Bottom of the lowest band, from local energies, in a rectangular lattice with plane group pm

A particle in the infinite continuum has H = −∇² + V, where

V = 0.8 C₁ − 1.5 C₂ + 1.5 C₃
C₁ = cos y
C₂ = cos x cos y
C₃ = cos x sin y

The coordinates are the phases bᵢ·r of the cell's reciprocal basis, so ∇² = ∂x² + 1.5∂y², with energies in units of ħ²b₁²/2m. Reciprocal vectors G = (h, j) have integer entries, and |G|² = h² + 1.5j². Bound the least energy E₀, which is measured from V's mean.

Bounds are rounded outwards (lower ones down, upper ones up). Percentages come from the printed numbers.

Term by term V ≥ −(0.8×1 + 1.5×1 + 1.5×1) = −3.8, and subdividing the cell proves V ≥ v = −2.75. To improve on E₀ ≥ −2.75, write H = (∇ + ∇S)†·(∇ + ∇S) + ε, with S real and periodic. Here ε = V + ∇²S − |∇S|² is the local energy of exp(−S). The first term is nonnegative and annihilates exp(−S), so min ε ≤ E₀ ≤ max ε (Barta).

Build S from C₁, C₂ and C₃. Each symmetrized wave C below has −∇²C = tC, so its coefficient in ∇Cᵢ·∇Cⱼ is that in CᵢCⱼ times (tᵢ + tⱼ − t)/2.

wave | t | size at most
C₁ | 1.5 | 1
C₂ | 2.5 | 1
C₃ | 2.5 | 1
C₄ = cos x | 1 | 1
C₅ = cos 2x | 4 | 1
C₆ = cos 2y | 6 | 1
C₇ = sin 2y | 6 | 1
C₈ = cos x cos 2y | 7 | 1
C₉ = cos x sin 2y | 7 | 1
C₁₀ = cos 2x cos 2y | 10 | 1
C₁₁ = cos 2x sin 2y | 10 | 1

C₁² = 1/2 + (1/2) C₆, so |∇C₁|² = 3/4 − (3/4) C₆
C₁C₂ = (1/2) C₄ + (1/2) C₈, so ∇C₁·∇C₂ = (3/4) C₄ − (3/4) C₈
C₁C₃ = (1/2) C₉, so ∇C₁·∇C₃ = −(3/4) C₉
C₂² = 1/4 + (1/4) C₅ + (1/4) C₆ + (1/4) C₁₀, so |∇C₂|² = 5/8 + (1/8) C₅ − (1/8) C₆ − (5/8) C₁₀
C₂C₃ = (1/4) C₇ + (1/4) C₁₁, so ∇C₂·∇C₃ = −(1/8) C₇ − (5/8) C₁₁
C₃² = 1/4 + (1/4) C₅ − (1/4) C₆ − (1/4) C₁₀, so |∇C₃|² = 5/8 + (1/8) C₅ + (1/8) C₆ + (5/8) C₁₀

For S = s₁C₁ + s₂C₂ + s₃C₃, ε has mean −0.75 s₁² − 0.625 s₂² − 0.625 s₃², and its terms include C₁ times 0.8 − 1.5 s₁, C₂ times −1.5 − 2.5 s₂ and C₃ times 1.5 − 2.5 s₃.

The coefficients 8/15, −0.6 and 0.6 would make ∇²S cancel V. Tuned for a term-by-term estimate, S = −0.6 C₂ + 0.6 C₃ gives
ε = −0.45 + 0.8 C₁ − 0.09 C₅ − 0.09 C₇ − 0.45 C₁₁.
The waves add up to at most 1.4300 in size, so E₀ ≥ −1.880.

Tuned for the true minimum, S = 0.12 C₁ − 0.51 C₂ + 0.39 C₃ gives
ε = −0.268425 + 0.62 C₁ − 0.225 C₂ + 0.525 C₃ + 0.0918 C₄ − 0.051525 C₅ + 0.0243 C₆ − 0.049725 C₇ − 0.0918 C₈ + 0.0702 C₉ + 0.0675 C₁₀ − 0.248625 C₁₁.
At (π, π/2), ε ≈ −1.120, and subdivision proves −1.126 ≤ ε ≤ 1.00 everywhere.

Since min ε is concave in S, it can be maximized numerically, and then proved by subdivision. The listed waves join S in order of their terms' sizes in the last ε above. The shortfall is measured from the upper end of −0.6901 ≤ E₀ ≤ −0.6900, which Ritz's method and a Schur complement give in 475 fully symmetric functions (the ground state is positive, so it has that symmetry).

waves in S | rounded coefficients of C₁, C₂, C₃ | E₀ ≥ | relative shortfall | time
C₁, C₂ and C₃ | 0.11, −0.51, 0.39 | −1.123 | 63% | 25 ms
+ C₄, C₁₁ | 0.28, −0.44, 0.46 | −0.898 | 30% | 56 ms
+ C₈, C₉, C₁₀ | 0.37, −0.49, 0.49 | −0.845 | 22% | 49 ms
+ C₅, C₆, C₇ | 0.37, −0.46, 0.48 | −0.816 | 18% | 56 ms
+ 11 more from the previous row's ε | 0.44, −0.49, 0.56 | −0.754 | 9.3% | 0.1 s
+ 22 more from the previous row's ε | 0.47, −0.53, 0.61 | −0.730 | 5.8% | 0.4 s

The dual of the first row minimizes the energy over densities subject only to the uncertainty relation ⟨−∇²⟩ ≥ (9/16) ⟨C₁⟩²/⟨3/4 − (3/4) C₆⟩ and those for other mixtures of C₁, C₂ and C₃. These means are uncertified:

mean of | relaxed density | ground state
C₁ | −0.57 | −0.54
C₂ | 0.44 | 0.37
C₃ | −0.33 | −0.24
−∇² | 0.49 | 0.66

Second-order perturbation theory gives −0.8²×(1/2)/1.5 − 1.5²×(1/4)/2.5 − 1.5²×(1/4)/2.5 ≈ −0.6633, which is provably too high, by about 3.9% of |E₀|.